Raising a lower bound with batches of operators: 4 electrons in 5 orbitals of GeN⁺ at 3.30 Å

GeN⁺, with its nuclei 3.30 Å apart along z. We keep 4 electrons in 5 localized ROHF/def2-SVP orbitals of the triplet, and freeze the other 34. Filled in the mean field: 1 = πx(Ge–N). Half filled: 2 = σ(Ge–N), 3 = py(N). Empty: 4 = πx*(Ge–N), 5 = σ*(Ge–N).

Let a_p and b_p remove an up and a down electron from orbital p, and E_pq = a_p†a_q + b_p†b_q. Then H = Σ h_pq E_pq + ½ Σ (pq|rs) (E_pq E_rs − δ_qr E_ps) is defined by these rounded integrals, with h_pq = h_qp and (pq|rs) = (qp|rs) = (rs|pq). Any others are set to zero. That can drop small repulsion integrals, apart from their mean field, which we add to h. With that and the rounding, this H is only a model of the active space. Energies are in millihartree.
h11 = −1811, h22 = −1771, h33 = −2096, h44 = −1270, h55 = −1406, h14 = 448, h25 = 455
(11|11) = 457, (11|22) = 395, (11|33) = 503, (11|44) = 286, (11|55) = 313, (22|22) = 416, (22|33) = 467, (22|44) = 270, (22|55) = 335, (33|33) = 705, (33|44) = 269, (33|55) = 337, (44|44) = 309, (44|55) = 287, (55|55) = 332
(12|12) = 19, (13|13) = 26, (14|14) = 132, (15|15) = 13, (23|23) = 24, (24|24) = 10, (25|25) = 147, (34|34) = 9, (35|35) = 13, (45|45) = 15
(11|14) = −149, (11|25) = −135, (22|14) = −109, (22|25) = −125, (33|14) = −201, (33|25) = −209, (44|14) = 10, (44|25) = 6, (55|14) = −29, (55|25) = −29
(12|15) = −9, (12|24) = −7, (12|45) = 11, (13|34) = −15, (14|25) = 118, (15|24) = 10, (23|35) = −16, (24|45) = 3

E₀ is the lowest energy of this finite-basis H for 4 electrons with total spin 1. ⟨H⟩ is linear in the moments γ_pq = ⟨E_pq⟩ and Γ(pq|rs) = ⟨E_pq E_rs⟩ − δ_qr γ_ps, the spin-free one- and two-electron reduced density matrices (RDMs). As H is real, we can take the state to be real, with γ_pq = γ_qp and Γ(pq|rs) = Γ(rs|pq) = Γ(qp|sr). Minimizing ⟨H⟩ over all values of the moments that meet a chosen set of necessary conditions is a semidefinite program, and gives a lower bound (the variational 2-RDM method, or bootstrap).

Our operators are the excitations E_pq, the triplet excitations M_pq = √6 b_p†a_q, the singlet pairs S_pq = b_q a_p + b_p a_q, the triplet pairs T_pq = √6 a_q a_p, the hole pairs S† and T†, and c_p = √2 a_p and c†. The square roots only clear fractions. Averaging a state over all directions of its spin leaves γ and Γ unchanged, so we always do so, for trial states too. Then γ and Γ determine the averages of our operators' products.

The N-representability conditions that we impose are:
- Sum rules, two for the number of electrons and one for the total spin: Σ γ_pp = 4, Σ_r Γ(pq|rr) = 3γ_pq and Σ Γ(pq|qp) = −4.
- Box bounds: 0 ≤ γ_pp ≤ 2, 0 ≤ Γ(pp|qq) ≤ 4, and any other γ is within ±1 and Γ within ±2.
- ⟨A†A⟩ ≥ 0 for each single operator A above.
- The square O†O has ⟨O†O⟩ ≥ 0 for every real combination O of the operators in a chosen basis, so that their moment matrix ⟨A†B⟩ is positive semidefinite. It has a block for each type of operator, and the constant 1 counts as type E. Complete blocks give the P (S, T), Q (S†, T†) and G (E, M) conditions.

This H is small enough to diagonalize, so we do that first. To make a trial state, we take the main kets of the exact lowest state, and optimize and round their amplitudes. This trial state, which we don't normalize, gives an upper bound. In its kets, pq creates the singlet pair a_p†b_q† + a_q†b_p†, pp creates a_p†b_p†, and a lone p creates a_p†.
ψ = 20|11 2 3⟩ − 17|44 2 3⟩ + 11|11 3 5⟩ − 11|24 1 3⟩ + 11|34 1 2⟩ − 9|44 3 5⟩ − 6|34 1 5⟩ + 6|45 1 3⟩
Its energy is U ≈ −5052.322. The orbitals hold 1.08, 0.77, 1.00, 0.92 and 0.23 electrons. By the gap we mean U minus the lower bound, and by a gain or loss a rise or fall of the lower bound. We also solve with complete blocks beforehand, and use that bound and E₀ to judge our progress and decide when to stop.

We start from 15 operators, and add 24 by a quick search that, after each solve, takes the candidate with the highest estimated gain per operator. That gives this basis:
Complete blocks: S†
Block E: E14, E22, E25, E33, E41, E44, E52, E55
Block S: all but S13, S22, S23, S34 and S35
Block T: all but T13, T23, T34 and T35
The bound is then −5065.27.

For a large molecule, one solve for each operator is too slow, so here we add batches of up to 4. A candidate is an operator or small group that would give its block a negative eigenvalue at the minimizer, and its square is that of the lowest eigenvector. In each round we shortlist up to 80 candidates, by cheap estimates that use ψ. Choices are made before rounding, and ties or very near ties are broken arbitrarily. Gains, losses and computed bounds follow from the rounded gaps, so a very small gain or loss shows as zero. Moments, matrix entries, weights and other diagnostics are each rounded from unrounded values, so they can disagree in the last digits, or show as zero when small. Numbers are computed in floating point unless they are called proved. Proved bounds are rounded outwards, and the windows between them come from the printed numbers. By the minimizer we mean the optimal moments, taken near their analytic centre if they aren't unique.

If a square averages to −v at the minimizer, forcing it up to zero should raise the bound by about kv²/2, where k is its stiffness. A new operator often gains more than that, since it allows other squares too. One extra solve gives the stiffness of every square: 1/k = gᵀ(∇²Φ)⁻¹g, where g is the gradient of that average with respect to the independent moments, and Φ = −μ Σ log det is the interior-point solver's barrier, summed over the blocks and scalar inequalities, at the central path's point with μ = gap/200.

Candidates can overlap, if they push the minimizer the same way. With C_ij = g_iᵀ(∇²Φ)⁻¹g_j, the overlap of two is C_ij/√(C_ii C_jj), and a batch's joint estimate is the maximum of w·v − wᵀCw/2 over weights w ≥ 0. We fill batches in several ways: by violation per operator, by estimate per operator, by whatever adds most to the joint estimate per operator, and by estimate within each of the two most promising blocks, if that gives a full batch that is new. To offset the factors √6, we divide the violations in blocks M, T and T† by 3 before comparing them. We then solve again for each batch and keep the best. The gains of single candidates and pairs are shown only for comparison, and the pairs are mostly those with the lowest and highest overlaps.

The dual solution is a certificate: it writes ⟨H⟩ as the bound plus nonnegative terms, such as weighted squares. A term's slack is its value in ψ, so the slacks add up to the gap and show where the bound, or ψ, falls short. In a tight certificate, an operator's square can therefore have a large weight only if the operator nearly annihilates ψ. A certificate's split into squares isn't unique, so squares that we quote in different places can come from different splits.

Round 1. The gap is 12.95.
The candidates in any of the batches:
add | lowest eigenvector of the enlarged matrix | eigenvalue −v | eigenvector's square in ψ | k | kv²/2 | gain
1 | 0.5 E55 + 0.3 E44 + 0.3 E14 − 0.5 + … | −0.12 | 0.010 | 750 | 5.4 | 4.18
E11 | 0.6 E55 − 0.4 E11 + 0.4 E14 + 0.4 E41 + … | −0.40 | 0.070 | 56 | 4.5 | 4.18
E21, E54 | 0.7 E21 + 0.7 E54 | −0.094 | 0.48 | 15 | 0.07 | 0.10
E23, E53 | 0.8 E23 − 0.5 E53 | −0.41 | 0.005 | 63 | 5.3 | 3.54
S22 | 0.7 S55 + 0.5 S22 + 0.5 S33 + 0.1 S44 + … | −0.75 | 0.003 | 45 | 13 | 8.04
Some pairs of them:
one | other | overlap | gain from both
1 | E11 | 0.82 | 4.18
1 | E21, E54 | 0.07 | 4.18
1 | E23, E53 | 0.87 | 4.18
E21, E54 | S22 | −0.07 | 8.20
The batches:
filled by | candidates | sum of estimates | joint estimate | gain
most violated | S22; E11; E23, E53 | 22.8 | 13 | 8.93
highest estimates | S22; 1; E11 | 22.9 | 13 | 8.81
best joint estimate | S22; E11; E21, E54 | 17.57 | 13 | 8.84
block E only | 1; E11; E23, E53 | 15.2 | 6.1 | 4.18
We keep E11, E23, E53 and S22. To see why E33 and E11 go together, note that E33|11 2 3⟩ = 0.5 E11|11 2 3⟩. So this ket of ψ is annihilated by E33 − 0.5 E11. Its square averages to 0.33 in ψ, against 1.0 for E33 alone. The new certificate has E11 in the square of E11 − 0.9 E33 − 0.59 E14 − 0.35 E41 + …, with weight 8.2.

Round 2. The gap is 4.02.
Slack in each block or other part of the certificate, leaving out any that rounds to zero: single operators 0.23, E 1.45, S 0.69, S† 0.85, T 0.80.
The candidates in any of the batches:
add | eigenvector | −v | in ψ | k | kv²/2 | gain
E12, E21, E45, E54 | 0.6 E12 + 0.5 E21 + 0.4 E45 + 0.3 E54 | −0.26 | 0.18 | 10 | 0.34 | 0.29
E12, E45 | 0.8 E12 + 0.6 E45 | −0.13 | 0.010 | 16 | 0.14 | 0.12
S13, S34 | 0.8 S13 − 0.6 S34 | −0.046 | 0.017 | 340 | 0.36 | 0.48
S23, S35 | 0.9 S35 − 0.5 S23 | −0.15 | 0 | 130 | 1.5 | 1.19
Some pairs of them:
one | other | overlap | gain from both
E12, E21, E45, E54 | S23, S35 | −0.17 | 1.63
E12, E45 | S13, S34 | −0.16 | 0.61
E12, E45 | S23, S35 | −0.28 | 1.46
S13, S34 | S23, S35 | 0.13 | 1.71
The batches:
filled by | candidates | sum of estimates | joint estimate | gain
most violated | S23, S35; E12, E45 | 1.64 | 2.1 | 1.46
highest estimates | S23, S35; S13, S34 | 1.86 | 1.7 | 1.71
best joint estimate | S23, S35; E12, E45 | 1.64 | 2.1 | 1.46
block E only | E12, E21, E45, E54 | 0.34 | 0.35 | 0.29
We keep S13, S23, S34 and S35.

Round 3. The gap is 2.307.
The candidates in any of the batches:
add | eigenvector | −v | in ψ | k | kv²/2 | gain
E12, E45 | 0.8 E12 + 0.6 E45 | −0.19 | 0.008 | 27 | 0.49 | 0.327
E32 | 0.9 E23 − 0.4 E53 + 0.014 E32 | −0.000020 | 0.0037 | 12000 | <0.001 | 0.001
E35 | 0.9 E23 − 0.4 E53 + 0.014 E35 | −0.000016 | 0.0037 | 12000 | <0.001 | 0.000
M11, M22, M33, M44 | 0.8 M44 + 0.4 M33 + 0.3 M11 − 0.3 M22 | −0.38 | 1.3 | 1.1 | 0.079 | 0.090
M33, M44 | 0.9 M44 + 0.4 M33 | −0.11 | 1.0 | 1.6 | 0.010 | 0.014
Some pairs of them:
one | other | overlap | gain from both
E12, E45 | E32 | 0.01 | 0.328
E12, E45 | M11, M22, M33, M44 | 0.41 | 0.327
E32 | E35 | 1.00 | 0.002
The batches:
filled by | candidates | sum of estimates | joint estimate | gain
most violated | E12, E45; M33, M44 | 0.500 | 0.47 | 0.327
highest estimates | E12, E45; M33, M44 | 0.500 | 0.47 | 0.327
best joint estimate | E12, E45; M33, M44 | 0.500 | 0.47 | 0.327
block E only | E12, E45; E32; E35 | 0.49 | 0.47 | 0.330
block M only | M11, M22, M33, M44 | 0.079 | 0.078 | 0.090
We keep E12, E32, E35 and E45.

Round 4. The gap is 1.977.
The candidates in any of the batches:
add | eigenvector | −v | in ψ | k | kv²/2 | gain
E15 | 0.7 E12 + 0.6 E45 − 0.4 E15 | −0.035 | 0.018 | 190 | 0.12 | 0.104
E21 | 0.7 E12 + 0.5 E45 + 0.4 E21 | −0.072 | 0.12 | 39 | 0.10 | 0.124
E21, E54 | 0.7 E12 + 0.5 E21 + 0.5 E45 + 0.3 E54 | −0.13 | 0.15 | 19 | 0.16 | 0.167
E42 | 0.8 E12 + 0.5 E45 − 0.2 E42 | −0.026 | 0.0008 | 330 | 0.11 | 0.072
E54 | 0.8 E12 + 0.6 E45 + 0.2 E54 | −0.020 | 0.037 | 190 | 0.038 | 0.043
M14, M22, M25, M44 | 0.8 M44 − 0.5 M14 − 0.3 M22 − 0.3 M25 | −0.0012 | 0.89 | 5.3 | <0.001 | 0.000
Some pairs of them:
one | other | overlap | gain from both
E15 | E42 | 0.10 | 0.221
E15 | M14, M22, M25, M44 | −0.20 | 0.114
E21 | E54 | 0.81 | 0.167
E42 | E54 | 0.51 | 0.121
The batches:
filled by | candidates | sum of estimates | joint estimate | gain
most violated | E21; E15; E42; E54 | 0.368 | 0.24 | 0.387
highest estimates | E15; E42; E21; E54 | 0.368 | 0.24 | 0.387
best joint estimate | E15; E42; E21, E54 | 0.39 | 0.27 | 0.387
block M only | M14, M22, M25, M44 | 0.000 | <0.001 | 0.000
We keep E15, E21, E42 and E54.

With 16 operators added, the bound is −5053.912 and the gap is 1.590. We stop here, because we find too few candidates to choose between batches.

To judge what completing one block would gain, we can add up kv²/2 over the negative eigenvectors that it would have at the last minimizer:
block | lowest eigenvalue | Σ kv²/2 | gain
E | −0.035 | 0.18 | 0.311
M | −0.23 | 0.18 | 0.206
T | 0 | 0 | 0.000
T† | 0.90 | 0 | 0.000
Completing every block, which gives all of P, Q and G, would leave a gap of 0.997. Adding the T1 and T2 conditions as well, ⟨O†O + OO†⟩ ≥ 0 for every cubic O, would leave 0.185.

The sum-of-squares certificate for the conditions that we chose, rounded to rational numbers and verified in exact arithmetic, proves E₀ ≥ −5053.913. These are some of its main squares:
weight | operator | slack
98 | E25 + 0.83 E44 + 0.7 E14 + 0.64 E41 + … | 0.37
31 | S14 + 0.47 S44 + 0.28 S25 − 0.18 S33 + … | 0.03
20 | S45 + 0.47 S12 + 0.38 S24 + 0.27 S15 | 0.02
17 | S13 − 0.64 S34 | 0.02
11 | S44 + 0.86 S11 + 0.39 S33 + 0.34 S55 + … | 0.01
8.1 | E14 − 0.93 E11 + 0.77 E41 + 0.77 E22 + … | 0.12
Note that S14|24 1 3⟩ = −0.5 S44|44 2 3⟩ and S14|34 1 2⟩ = 0.5 S44|44 2 3⟩. In ψ, |24 1 3⟩, |34 1 2⟩ and |44 2 3⟩ have amplitudes −11, 11 and −17, so they cancel in S14 + 0.65 S44. Its square averages to 0.0001 in ψ, against 0.34 for S14 alone.
The operator S45 + 0.5 S24 takes an electron from the combination of orbitals φ5 + 0.5φ2 (where φ_p is orbital p), which holds only 0.001 electrons. So its square averages to only 0.0014 in ψ, against 0.22 for S45 alone.
Note that S44|44 2 3⟩ = S11|11 2 3⟩. These kets have amplitudes −17 and 20 in ψ, so they cancel in S44 + 0.85 S11. Its square averages to 0.0003 in ψ, against 0.81 for S44 alone.

With the trial state, we have proved −5053.913 ≤ E₀ ≤ −5052.322, a window of 1.591. Our earlier diagonalization gave E₀ ≈ −5052.462, so the lower bound is off by 1.451 and the upper by 0.140.